Choosing N-representability conditions beyond P, Q and G: 6 electrons in 6 orbitals of the molecule N=BS with its B–N–H4 angle at 85°

The molecule BH₂NS (SMILES N=BS), with its B–N–H4 angle set to 85°. It lies in the xy plane. Bond lengths in Å: N–B 1.24. We keep 6 electrons in 6 localized RHF/cc-pVDZ orbitals, and freeze the other 24. Filled in the mean field: 1 = σ(N–B), 2 = sp(N), 3 = πz(N–B). Empty: 4 = π*(N–B), 5 = πz*(N–B), 6 = σ*(N–B).

H = Σ h_pq E_pq + ½ Σ (pq|rs)(E_pq E_rs − δ_qr E_ps), where E_pq = a_p†a_q + b_p†b_q, and a and b annihilate up and down electrons. Our bounds are for this finite model, defined by these rounded integrals, with h_pq = h_qp, (pq|rs) = (qp|rs) = (rs|pq) and all others zero. Repulsion integrals under 10 were replaced by their mean field. All energies are in millihartree.
h11 = −3795, h22 = −3221, h33 = −2979, h44 = −2144, h55 = −2266, h66 = −2226, h12 = −87, h14 = −135, h16 = −471, h24 = −209, h26 = 19, h35 = −502, h46 = −46
(11|11) = 790, (11|22) = 526, (11|33) = 566, (11|44) = 466, (11|55) = 494, (11|66) = 653, (22|22) = 700, (22|33) = 504, (22|44) = 368, (22|55) = 424, (22|66) = 489, (33|33) = 527, (33|44) = 394, (33|55) = 456, (33|66) = 515, (44|44) = 471, (44|55) = 418, (44|66) = 458, (55|55) = 462, (55|66) = 480, (66|66) = 599
(12|12) = 39, (13|13) = 77, (14|14) = 30, (15|15) = 24, (16|16) = 126, (23|23) = 40, (24|24) = 42, (25|25) = 36, (26|26) = 33, (34|34) = 10, (35|35) = 119, (36|36) = 33, (45|45) = 19, (46|46) = 45, (56|56) = 45
(11|12) = −24, (11|14) = 17, (11|16) = 108, (11|24) = 36, (11|26) = 27, (11|35) = 76, (11|46) = 32, (22|12) = 33, (22|14) = 50, (22|16) = 109, (22|24) = 82, (22|26) = −44, (22|35) = 151, (33|14) = 23, (33|16) = 73, (33|24) = 27, (33|35) = 90, (44|12) = −21, (44|16) = −16, (44|24) = −14, (44|26) = 36, (44|35) = −21, (55|12) = −13, (55|16) = 22, (55|26) = 23, (55|35) = 18, (66|12) = −29, (66|14) = 16, (66|16) = 76, (66|24) = 16, (66|26) = 22, (66|35) = 50
(12|16) = 20, (12|24) = 29, (12|35) = 26, (12|46) = 19, (13|15) = 10, (13|23) = 21, (13|25) = 32, (13|56) = 50, (14|16) = 33, (14|24) = 10, (14|35) = 27, (14|46) = −16, (15|23) = 17, (15|36) = 26, (16|24) = 36, (16|26) = −24, (16|35) = 91, (23|25) = 32, (23|36) = 10, (24|26) = −14, (24|35) = 40, (24|46) = 22, (25|56) = 20, (26|35) = −29

How cheaply can we bound the energy E of the lowest singlet to within 1? The variational 2-RDM (two-electron reduced density matrix) lower bound, or bootstrap, is a semidefinite program. Its unknowns are the one- and two-body moments (expectation values), and it minimizes ⟨H⟩ under conditions that the true state meets. The moments that it finds, the minimizer, need not be those of any state. They can be taken real, and averaged over spin rotations and the changes of orbitals' signs that leave H unchanged. We start with the sum rules ⟨N⟩ = 6, ⟨E_pq N⟩ = 6⟨E_pq⟩ and ⟨S²⟩ = 0, and with ⟨O†O⟩ ≥ 0 for every O that removes two electrons (the P condition), adds two (Q) or moves one (G). At each step we try further conditions, going on to larger ones, up to a limit, if none gains much. We shortlist them by their results, and from that list keep the cheapest that meets the target, or else the cheapest that gains at least half as much as the best.

For orbital 1, say, α1 = a1†a1, β1 = b1†b1, α1′ = 1 − α1, n1 = E11, m1 = 2 − n1, S1 is its spin, and s1 projects on single occupation. A configuration lists the number of electrons in each orbital. The upper bound comes from a truncated configuration-interaction (CI) trial state, here multireference CISD (up to two electrons moved from 222000 or 220020), at −11948.78. Its main configurations, with their weights rounded down, are 222000 96.6%, 220020 1.4%, 121011 0.55%, 211110 0.36%, 022002 0.18%, 212100 0.13%. We build several such states with the help of full CI, which is affordable here, and pick one with a small error. Full CI also guides the search, by showing how much is left to gain. Numbers are computed in floating point unless they are called proved. Proved bounds are rounded outwards. Unproved energies and gains can be off by 1 in their last digit, as we round them so that they add up. Working uses the printed numbers, an expectation value given without working uses the unrounded moments, and a 0 may be a small number rounded.

Step 1. P, Q and G give −11952.34, which leaves a gap of 3.56. We show a few of the moments, rounded, in units of 10⁻⁴. We mostly pick ones that differ a lot from the trial state's, or that a test below depends on.
moment | meaning | trial state | minimizer
n4 | electrons in π*(N–B) | 92 | 132
m1m2 | holes in σ(N–B) times holes in sp(N) | 12 | 72
m1n6 | holes in σ(N–B) times electrons in σ*(N–B) | 154 | 200
m3n6 | holes in πz(N–B) times electrons in σ*(N–B) | 85 | 140
S3·S4 | spin correlation of πz(N–B) and π*(N–B) | 0 | −16
E53 | an electron from πz(N–B) to πz*(N–B) | −303 | −279
E51E63 | electrons from σ(N–B) to πz*(N–B) and from πz(N–B) to σ*(N–B) | 76 | −162
Against the trial state, the minimizer changes the terms of H that move no electrons by +6.5. Among the others, it saves most on moving two electrons from σ(N–B) and πz(N–B) to πz*(N–B) and σ*(N–B) (−1.5), then an electron from πz(N–B) to πz*(N–B) (−1.4), then a pair from σ(N–B) to σ*(N–B) (−1.3).
With K = n4 + n5 + n6 electrons excited, ⟨K(K − 1)⟩/⟨K⟩ would be 1 for double excitations alone. It is 1.00 in the trial state and 1.36 in the minimizer, whose excitations come in larger bunches.

Erdahl's T1 condition is ⟨O†O + OO†⟩ ≥ 0 for any sum O of products of three annihilators. The three-body terms cancel. T2 is like T1, but for products of a creator followed by two annihilators. The negative eigenvalues of the whole T1 matrix, over spin orbitals, add up to −649 in those units, with most weight on products of the orbitals 136 (12%), 245 (10%), 156 (6%) and 236 (5%). Those of T2 add up to −3081, led by 5†16 (3%), 1†25 (3%), 3†24 (3%) and 4†36 (2%).

To find the numbered tests, we scan thousands of simple inequalities at the minimizer, and pick a few that it breaks, favouring short ones with a large estimated gain. For contrast, we sometimes add one that it meets.

(1) This tests the amplitude for moving an electron from σ(N–B) to sp(N) with the T1 operators u = a1a3a6, v = a2a3a4 and w = a2a3a6, writing (u,v) for ⟨u†v + vu†⟩.
(u,u) = ⟨α1α3α6 + α1′α3′α6′⟩ = ⟨α6 + α1′α3′ − α1′α6 − α3′α6⟩ = 75 + 17 − 61 − 28 = 3
(v,v) = ⟨α2α3α4 + α2′α3′α4′⟩ = ⟨α4 + α2′α3′ − α2′α4 − α3′α4⟩ = 66 + 25 − 58 − 27 = 6
(w,w) = ⟨α2α3α6 + α2′α3′α6′⟩ = ⟨α6 + α2′α3′ − α2′α6 − α3′α6⟩ = 75 + 25 − 22 − 28 = 50
(u,v) = ⟨a1†a6†a4a2⟩ = 4
(u,w) = ⟨−a2†a1α3′ + a2†a1α6⟩ = −(−1) + 21 = 22
(v,w) = ⟨a6†a4 − a6†a4α2′ − a6†a4α3′⟩ = −2 − (−18) − (−4) = 20
For O = 2u + v − w, (O,O) = 4(3) + 6 + 50 + 4(4) − 4(22) − 2(20) = −44, which is impossible. The trial state gives 5.

T2′ extends T2 by letting each of its two squares add its own single annihilators, on any of the same orbitals, to O. Braces limit O to some orbitals. Three sets in braces give the orbitals for each of O's three factors. Doublet or quartet limits O to that spin. We can ask that a few orbitals have a positive reduced density matrix, with only the electron numbers and spins that the other orbitals can complete. Its higher moments are new unknowns, shared with any other condition on those orbitals. A triangle inequality says that the probabilities of an occupation pattern on three spin orbitals and of its opposite have a nonnegative sum.
A condition's cost is its number of Lagrange multipliers: one for an equation or inequality, and r(r + 1)/2 for each spin block with r rows, which makes 2034 for P, Q and G. Its least eigenvalue is that of its matrix at the current minimizer, in the moments' units, with a row for each distinct product of operators. Its gain is the rise in the bound when we add it and solve again. A density matrix has a row for each allowed state. Higher moments are chosen to make the least eigenvalue as large as possible, even where kept conditions share them.
To search for good orbitals for a type of condition, we estimate the gains of many choices, solve with up to three of the most promising, and list the best. Other candidates may just take the orbitals of a numbered test. In all we solve with 25 conditions, and list 10.
condition | cost | least eigenvalue | gain
(1) with any coefficients | 6 | −7.4 | 0.18
T2 on {1,2} | 39 | 26 | 0.00
T2′ on {3,6} | 81 | −0.63 | 0.00
density matrix of {1,2,6} | 105 | −1.1 | 0.29
quartet T2 on {1,2,6}†{1,5,6}{3,5,6} | 171 | −10 | 0.24
T2 on {1,2,4,6}†{6}{3,5} | 172 | −9.7 | 0.18
T1 on {1,2,4,6} | 220 | −15 | 0.32
all triangle inequalities | 440 | 1.1 | 0.00
quartet T2 on {1,2,4,5,6}†{1,5,6}{3,5,6} | 465 | −11 | 0.40
T2′ on {1,2,6} | 606 | −9.3 | 0.15
We keep the density matrix of {1,2,6}, and the gap falls to 3.27.

Step 2.
moment | meaning | trial state | minimizer
n4 | electrons in π*(N–B) | 92 | 130
m1n6 | holes in σ(N–B) times electrons in σ*(N–B) | 154 | 188
m3n6 | holes in πz(N–B) times electrons in σ*(N–B) | 85 | 136
S3·S4 | spin correlation of πz(N–B) and π*(N–B) | 0 | −18
E51E63 | electrons from σ(N–B) to πz*(N–B) and from πz(N–B) to σ*(N–B) | 76 | −75
⟨K(K − 1)⟩/⟨K⟩ is 1.29, against 1.00 in the trial state.

The negative eigenvalues of T1 add up to −506, led by 136 (11%), 245 (9%), 124 (5%) and 236 (5%). Those of T2 add up to −2326, led by 5†16 (3%), 4†36 (3%), 3†24 (3%) and 6†45 (3%).

(2) This tests the amplitude for moving an electron from σ(N–B) to sp(N) with the T1 operators u = a1b3a6, v = b1a3a6 and w = a2b3a6.
(u,u) = ⟨α1β3α6 + α1′β3′α6′⟩ = ⟨α6 + α1′β3′ − α1′α6 − β3′α6⟩ = 74 + 36 − 59 − 41 = 10
(v,v) = ⟨β1α3α6 + β1′α3′α6′⟩ = ⟨α6 + β1′α3′ − β1′α6 − α3′α6⟩ = 74 + 36 − 35 − 27 = 48
(w,w) = ⟨α2β3α6 + α2′β3′α6′⟩ = ⟨α6 + α2′β3′ − α2′α6 − β3′α6⟩ = 74 + 21 − 20 − 41 = 34
(u,v) = ⟨−a1†b3†b1a3⟩ = −19
(u,w) = ⟨−a2†a1β3′ + a2†a1α6⟩ = −5 + 21 = 16
(v,w) = ⟨−a2†b3†b1a3⟩ = 6
For O = 2u + v − w, (O,O) = 4(10) + 48 + 34 + 4(−19) − 4(16) − 2(6) = −30, which is impossible. The trial state gives 21.9. Mixing in 30/51.9 ≈ 58% of the trial state would repair it, so alone it can close at most that much of the gap.

We solve with 28 conditions, and list 12.
condition | cost | least eigenvalue | gain
(2) alone | 1 | – | 0.04
density matrix of {2,4,6} | 105 | −0.84 | 0.17
T2 on {5,6}†{1,2}{5,6} | 172 | −6.2 | 0.08
T1 on {1,2,3,6} | 220 | −8.6 | 0.05
density matrices of {1,2,4}, {1,4,6}, {2,4,6} and {3,4,6} | 420 | −0.84 | 0.29
T2 on {2,4,6} | 423 | −11 | 0.12
quartet T2 on {1,2,4,5,6}†{3,5,6}{4,5,6} | 465 | −8.3 | 0.25
quartet T2 on {1,2,4,5,6}†{1,5,6}{3,5,6} | 465 | −8.7 | 0.33
T2′ on {2,4,6} | 606 | −11 | 0.12
T1 on {1,2,3,5,6} | 875 | −15 | 0.70
quartet T2 on {1,2,3,5,6}†{1,4,5,6}{3,4,5,6} | 1275 | −11 | 0.95
T2 on {2,5,6}†{4,6}{1,2,3,5} | 1476 | −10 | 0.40
We keep T1 on {1,2,3,5,6}, and the gap falls to 2.57.

Step 3.
moment | meaning | trial state | minimizer
m2 | holes in sp(N) | 109 | 140
n4 | electrons in π*(N–B) | 92 | 122
m1n5 | holes in σ(N–B) times electrons in πz*(N–B) | 75 | 94
m1n6 | holes in σ(N–B) times electrons in σ*(N–B) | 154 | 177
E51E63 | electrons from σ(N–B) to πz*(N–B) and from πz(N–B) to σ*(N–B) | 76 | −18
⟨K(K − 1)⟩/⟨K⟩ is 1.17, against 1.00 in the trial state.

The negative eigenvalues of T1 add up to −278, led by 156 (10%), 234 (9%), 134 (9%) and 136 (7%). Those of T2 add up to −1231, led by 6†34 (3%), 4†56 (3%), 1†15 (3%) and 3†16 (2%).

(3) This tests the amplitude for moving an electron from π*(N–B) to σ*(N–B) with the T1 operators u = a1a5a6, v = a1a4a5 and w = a2a4a5.
(u,u) = ⟨α1α5α6 + α1′α5′α6′⟩ = ⟨α1′ − α1′α5 − α1′α6 + α5α6⟩ = 71 − 18 − 57 + 11 = 7
(v,v) = ⟨α1α4α5 + α1′α4′α5′⟩ = ⟨α1′ − α1′α4 − α1′α5 + α4α5⟩ = 71 − 18 − 18 + 20 = 55
(w,w) = ⟨α2α4α5 + α2′α4′α5′⟩ = ⟨α2′ − α2′α4 − α2′α5 + α4α5⟩ = 70 − 51 − 29 + 20 = 10
(u,v) = ⟨a6†a4α1′ − a6†a4α5⟩ = 20 − (−1) = 21
(u,w) = ⟨−a1†a6†a4a2⟩ = −4
(v,w) = ⟨−a2†a1 + a2†a1α4 + a2†a1α5⟩ = −11 + (−12) + (−1) = −24
For O = 3u − 2v − 2w, (O,O) = 9(7) + 4(55) + 4(10) − 12(21) − 12(−4) + 8(−24) = −73, which is impossible. The trial state gives 12.9.

We solve with 18 conditions, and list 8.
condition | cost | least eigenvalue | gain
(3) with any coefficients | 6 | −4.5 | 0.10
T1 on {5}{1,2}{4,6} | 46 | −5.0 | 0.12
density matrix of {1,2,4} | 105 | −0.25 | 0.09
T2 on {2,4,6} | 423 | −3.5 | 0.03
all triangle inequalities | 440 | 0.72 | 0.00
T2 on {1,2,4,6}†{1,2}{1,4} | 484 | −4.0 | 0.10
T2′ on {2,4,6} | 606 | −3.6 | 0.03
quartet T2 on {1,2,3,5,6}†{1,4,5,6}{3,4,5,6} | 1275 | −5.6 | 0.49
We keep quartet T2 on {1,2,3,5,6}†{1,4,5,6}{3,4,5,6}, and the gap falls to 2.08.

Step 4.
moment | meaning | trial state | minimizer
m2 | holes in sp(N) | 109 | 138
n4 | electrons in π*(N–B) | 92 | 119
m2n4 | holes in sp(N) times electrons in π*(N–B) | 94 | 142
E53 | an electron from πz(N–B) to πz*(N–B) | −303 | −281
E51E63 | electrons from σ(N–B) to πz*(N–B) and from πz(N–B) to σ*(N–B) | 76 | 41
Against the trial state, the minimizer changes the terms of H that move no electrons by +4.67. Among the others, it saves most on moving an electron from πz(N–B) to πz*(N–B) (−0.88), then two electrons from σ(N–B) and πz(N–B) to πz*(N–B) and σ*(N–B) (−0.80), then a pair from sp(N) to π*(N–B) (−0.69).

The negative eigenvalues of T2 add up to −624, led by 5†24 (4%), 5†34 (3%), 3†25 (3%) and 6†24 (3%).

(4) The spin of πz*(N–B) can couple to σ(N–B) only while that holds one electron, and S1·S5 is −¾ in a singlet and ¼ in a triplet. So S1·S5 ≤ ¼ s1.
⟨¼ s1 − S1·S5⟩ = ¼(79) − 17 = 2.75, so it holds. The trial state gives 5.1.

We solve with 13 conditions, and list 5.
condition | cost | least eigenvalue | gain
T2 on {1,2,4} | 423 | −2.3 | 0.01
T2′ on {1,2,4} | 606 | −2.3 | 0.01
density matrix of {1,2,4,6} | 860 | −0.26 | 0.41
quartet T2 on {2,3,4,5,6}†{1,3,4,6}{2,3,4,6} | 1275 | −3.6 | 0.11
T2 on {1,2,4,6}†{2,4}{1,2,4,6} | 1386 | −3.6 | 0.05
We keep the density matrix of {1,2,4,6}, and the gap falls to 1.67.

Step 5.
moment | meaning | trial state | minimizer
m2 | holes in sp(N) | 109 | 136
n4 | electrons in π*(N–B) | 92 | 118
m2n4 | holes in sp(N) times electrons in π*(N–B) | 94 | 126
E53 | an electron from πz(N–B) to πz*(N–B) | −303 | −279
E61E53 | electrons from σ(N–B) to σ*(N–B) and from πz(N–B) to πz*(N–B) | −1323 | −1372

The negative eigenvalues of T1 add up to −57, led by 156 (13%), 234 (9%), 245 (8%) and 136 (8%). Those of T2 add up to −271, led by 5†36 (5%), 5†35 (4%), 5†16 (4%) and 3†15 (4%).

We solve with 21 conditions, and list 12. From a long list like this one we also drop some at random, but never the best of all.
condition | cost | least eigenvalue | gain
T2′ on {1,2} | 81 | 11 | 0.00
density matrix of {1,3,5,6} | 860 | −0.14 | 0.29
quartet T2 on {1,2,3,5,6} | 1275 | −0.81 | 0.04
quartet T2 on {2,3,4,5,6}†{1,3,4,6}{2,3,4,6} | 1275 | −1.8 | 0.02
T2 on {3,5,6}†{1,2,4}{3,4,6} | 1626 | −1.6 | 0.01
density matrices of {1,2,5,6} and {1,3,5,6} | 1720 | −0.14 | 0.32
all of T1 | 2695 | −4.2 | 0.24
quartet T2 | 4095 | −3.3 | 0.25
T2′ on {1,3,4,5,6}†{1,5,6}{1,3,5,6} | 4120 | −2.2 | 0.04
T2 on {1,2,3,4,5,6}†{3,5,6}{1,2,3,6} | 8745 | −3.0 | 0.16
T2 on {1,2,3,5,6} | 9150 | −2.8 | 0.14
all of T2 | 27531 | −7.1 | 0.93
We keep all of T2, and the gap falls to 0.74.

These five additions cost 30646, and meet the target. Leaving out each addition in turn would lose 0.00, 0.00, 0.00, 0.00 and 0.93. So quartet T2 on {1,2,3,5,6}†{1,4,5,6}{3,4,5,6}, the costliest that the target can spare, could now be dropped, which would save 1275 and leave a gap of 0.74. For comparison, P, Q and G would leave 1.56 with all of T1 at a cost of 2695, or 0.74 with all of T2′ at a cost of 30201.

For the conditions that we kept, the Lagrange multipliers write H as a constant plus terms with nonnegative expectation values (a sum-of-squares certificate, too long to print). Rounding them and the trial state, checking in exact arithmetic and rounding the result outwards proves −11949.52 ≤ E ≤ −11948.77.
Evaluating the certificate in the trial state shows where the remaining gap is, rounded so as to add up: 0.01 in P, 0.03 in Q, 0.12 in G, 0.01 in the density matrix of {1,2,4,6} and 0.57 in all of T2. The other conditions have under 0.01 each. Full CI gives −11949.41, so 0.63 of the gap is the trial state's own error.